Choosing moments to bound the energy of an open chain of 9 sites in the attractive Hubbard model

The nine sites have one orbital each, and the eight bonds are 1–2–…–9. The Hamiltonian is H = −t Σ hᵢⱼ + U Σ nᵢ↑nᵢ↓, where hᵢⱼ = Σσ (c†ᵢσ cⱼσ + h.c.) hops along a bond. Here t = 1 and U = −6, so energies are in units of t.

E₀ is the lowest energy of this finite lattice model with five electrons. Which of 12 families of constraints raise a lower bound on it most cheaply?

Bounds are rounded outwards (lower ones down, upper ones up). Unless stated otherwise, gaps and percentages come from the printed numbers.

The one-electron levels are ±1.902, ±1.618, ±1.176, ±0.618 and 0, so five free electrons leave an open shell, with one in the orbital at −1.176, at a total of −8.22. With the interaction, the best determinant found gives E₀ ≤ −15.065, and a Lanczos vector of spin 1/2 over 3024 determinants gives E₀ ≤ −16.006. Their difference, 0.941, serves as the correlation energy.

A ground state chosen with total Sᶻ = ½ makes the matrix ⟨A†B⟩ positive semidefinite for A, B in any list of operators, and has ⟨A†(Σnᵢ − 5)⟩ = ⟨A†(Sᶻ − ½)⟩ = 0, so the least ⟨H⟩ under these conditions is a lower bound. The first list has 1, cᵢσ, nᵢ, nᵢ↑nᵢ↓, cᵢ↑cᵢ↓, the spins Sᵢ and their adjoints. Operators that lead to an impossible sector are set to annihilate the state. Averaging over the symmetry (1↔9, 2↔8, 3↔7, 4↔6) leaves 263 unknown moments, and the bound is −20.216, which up to rounding is the free value plus U for two pairs. No state has the optimal moments found. They make site 3 empty, single and double with probabilities p₀ = 0.669, p₁ = 0.019 and p₂ = 0.312, for which Cauchy–Schwarz limits √(⟨h₂₃⟩² + ⟨h₃₄⟩²) to √(8p₁)(√p₀ + √p₂) = 0.54, yet they have √(1.222² + 0.990²) = 1.57.

At site 2 the equations of motion are
  [c₂↑, H] = −c₁↑ − c₃↑ − 6n₂↓c₂↑,
  [n₂↓c₂↑, H] = −6n₂↓c₂↑ − (n₂↓c₁↑ − S⁻₂c₁↓ + c†₁↓c₂↑c₂↓) − (n₂↓c₃↑ − S⁻₂c₃↓ + c†₃↓c₂↑c₂↓).
They suggest some of these 12 candidates, each taken together with adjoints, spin-rotated images and i ↔ j:
- Hubbard operators: nᵢ↓cᵢ↑ on the 9 sites
- hops: Σσ c†ᵢσ cⱼσ on the 8 bonds
- triplet pairs: cᵢ↑cⱼ↑ on the 8 bonds
- spin-dressed electrons: Sᶻᵢcⱼ↑ + S⁻ᵢcⱼ↓ on the 8 bonds
- charge-dressed electrons: nᵢcⱼ↑ on the 8 bonds
- pair-dressed holes: c†ⱼ↓cᵢ↑cᵢ↓ on the 8 bonds
- assisted hops: Σσ (nᵢ,−σ − ½)c†ᵢσ cⱼσ on the 8 bonds
- spin-dressed Hubbard operators: Sᶻᵢ(nⱼ↓ − ½)cⱼ↑ + S⁻ᵢ(nⱼ↑ − ½)cⱼ↓ on the 8 bonds
- distant pair dressings: c†ₖ↓cᵢ↑cᵢ↓ on the 7 pairs i, k two bonds apart
- distant pairs: cᵢσ cₖσ′ on the 7 pairs i, k two bonds apart
- two-site density matrices: ρ ⪰ 0 on the 8 bonds
- three-site density matrices: ρ ⪰ 0 on the 7 connected triples

Each round tries every candidate left. The table gives the share of the remaining gap that it closes, and in brackets the moments that it adds. Of those that close at least 2% and a third of the round's largest share, the best per added moment is kept. A row ends when its family is kept. We stop after six rounds. Figures for sets whose bounds aren't printed use unrounded values.

candidate | round 1 | round 2 | round 3 | round 4 | round 5 | round 6
Hubbard operators | 71% (112) | 52% (88)
hops | 44% (132) | 18% (116) | 1% (116) | <0.1% (109) | 0% (87) | 0% (87)
triplet pairs | 0% (84) | 0% (76) | 0% (76) | 0% (76) | 0% (57) | 0% (57)
spin-dressed electrons | 51% (260) | 16% (236) | 27% (348) | 24% (529) | 16% (426) | 15% (594)
charge-dressed electrons | 0% (250) | 10% (226) | 45% (338)
pair-dressed holes | 0% (235) | 24% (219) | 41% (331) | 35% (504) | 25% (426)
assisted hops | 55% (323) | 40% (299) | 10% (295) | 0.1% (281) | 0% (216) | 0% (216)
spin-dressed Hubbard operators | 6% (278) | 14% (254) | 15% (348) | 10% (565) | 11% (426) | 10% (594)
distant pair dressings | 0% (193) | 15% (193) | 9% (277) | 17% (445) | 19% (399) | 13% (531)
distant pairs | 0% (132) | 0% (132) | 0% (118) | 0% (118) | 0% (111) | 0% (99)
two-site density matrices | 66% (24)
three-site density matrices | 90% (637) | 72% (613) | 65% (591) | 51% (511)

round | added | moments | largest block | seconds for the kept set | E₀ ≥ | gap/correlation energy
1 | two-site density matrices | 287 | 14 | 0.09 | −17.456 | 154%
2 | Hubbard operators | 375 | 14 | 0.1 | −16.705 | 74%
3 | charge-dressed electrons | 713 | 18 | 0.3 | −16.388 | 41%
4 | three-site density matrices | 1224 | 18 | 1.2 | −16.195 | 20%
5 | pair-dressed holes | 1650 | 26 | 4.0 | −16.148 | 15%
6 | spin-dressed electrons | 2244 | 34 | 6.2 | −16.126 | 13%

The pair-dressed holes work together with the two-site density matrices: they raise the bound by under 0.001 in round 1, but by 0.351 in round 2. Once the two-site density matrices are in, the gain from assisted hops falls from 2.300 to 0.573. Leaving one family out of the final set multiplies its gap by 1.00 (two-site density matrices), 1.72 (Hubbard operators), 1.27 (charge-dressed electrons), 1.54 (three-site density matrices), 1.32 (pair-dressed holes) and 1.18 (spin-dressed electrons).

Here are some uncertified moments of the optima found, beside the symmetry-averaged trial state's. Some spin correlations are left out.

moment | round 1 | round 2 | round 6 | trial state
⟨n₁⟩ | 0.162 | 0.174 | 0.169 | 0.156
⟨n₂⟩ | 0.521 | 0.698 | 0.644 | 0.697
⟨n₃⟩ | 0.693 | 0.658 | 0.715 | 0.764
⟨n₄⟩ | 0.743 | 0.652 | 0.642 | 0.593
⟨n₅⟩ | 0.764 | 0.636 | 0.659 | 0.580
⟨n₁↑n₁↓⟩ | 0.023 | 0.045 | 0.051 | 0.047
⟨n₂↑n₂↓⟩ | 0.146 | 0.268 | 0.237 | 0.263
⟨n₃↑n₃↓⟩ | 0.240 | 0.221 | 0.254 | 0.280
⟨n₄↑n₄↓⟩ | 0.288 | 0.221 | 0.209 | 0.185
⟨n₅↑n₅↓⟩ | 0.305 | 0.217 | 0.209 | 0.163
⟨h₁₂⟩ | 0.510 | 0.544 | 0.460 | 0.462
⟨h₂₃⟩ | 0.940 | 0.918 | 0.831 | 0.878
⟨h₃₄⟩ | 1.078 | 0.867 | 0.812 | 0.778
⟨h₄₅⟩ | 1.112 | 0.843 | 0.825 | 0.745
⟨S₁·S₂⟩ | – | – | −0.018 | −0.018
⟨S₂·S₃⟩ | – | – | −0.035 | −0.038
⟨S₃·S₄⟩ | – | – | −0.032 | −0.031
⟨S₄·S₅⟩ | – | – | −0.032 | −0.024

The mean occupations per one-electron orbital, each rounded on its own, are:

level | round 1 | round 2 | round 6 | trial state
−1.902 | 1.825 | 1.720 | 1.595 | 1.530
−1.618 | 1.456 | 1.349 | 1.481 | 1.443
−1.176 | 1.246 | 1.012 | 0.835 | 0.914
−0.618 | 0.266 | 0.381 | 0.325 | 0.299
0.000 | 0.069 | 0.152 | 0.194 | 0.214
0.618 | 0.041 | 0.090 | 0.145 | 0.163
1.176 | 0.032 | 0.068 | 0.134 | 0.147
1.618 | 0.033 | 0.118 | 0.149 | 0.159
1.902 | 0.032 | 0.109 | 0.140 | 0.131

With the multipliers checked in interval arithmetic, the families kept give −16.126 ≤ E₀ ≤ −16.006. For other values of U, here is the bracket with the first list and Hubbard operators, and the share of it that one more family closes.

U | −8 | −2 | 1 | 2 | 4 | 8 | 16
E₀ ≤ | −19.548 | −10.062 | −7.612 | −7.170 | −6.607 | −6.086 | −5.730
E₀ ≥ | −20.926 | −10.525 | −7.743 | −7.541 | −7.390 | −7.289 | −7.230
hops | 2% | 2% | 0% | 0% | 0% | 0% | 0%
triplet pairs | 0% | 0% | 0% | 0% | 0% | 0% | 0%
spin-dressed electrons | 30% | 42% | 70% | 71% | 71% | 70% | 69%
charge-dressed electrons | 54% | 60% | 64% | 60% | 57% | 55% | 53%
pair-dressed holes | 29% | 22% | 27% | 23% | 14% | 6% | 2%
assisted hops | 16% | 4% | 12% | 29% | 46% | 62% | 75%
spin-dressed Hubbard operators | 21% | 14% | 37% | 43% | 48% | 53% | 57%
distant pair dressings | 11% | 9% | 13% | 9% | 4% | 1% | 0.5%
distant pairs | 0% | 0% | 0% | 0% | 0% | <0.1% | <0.1%
two-site density matrices | 50% | 33% | 27% | 22% | 13% | 9% | 7%
three-site density matrices | 85% | 65% | 58% | 67% | 72% | 76% | 79%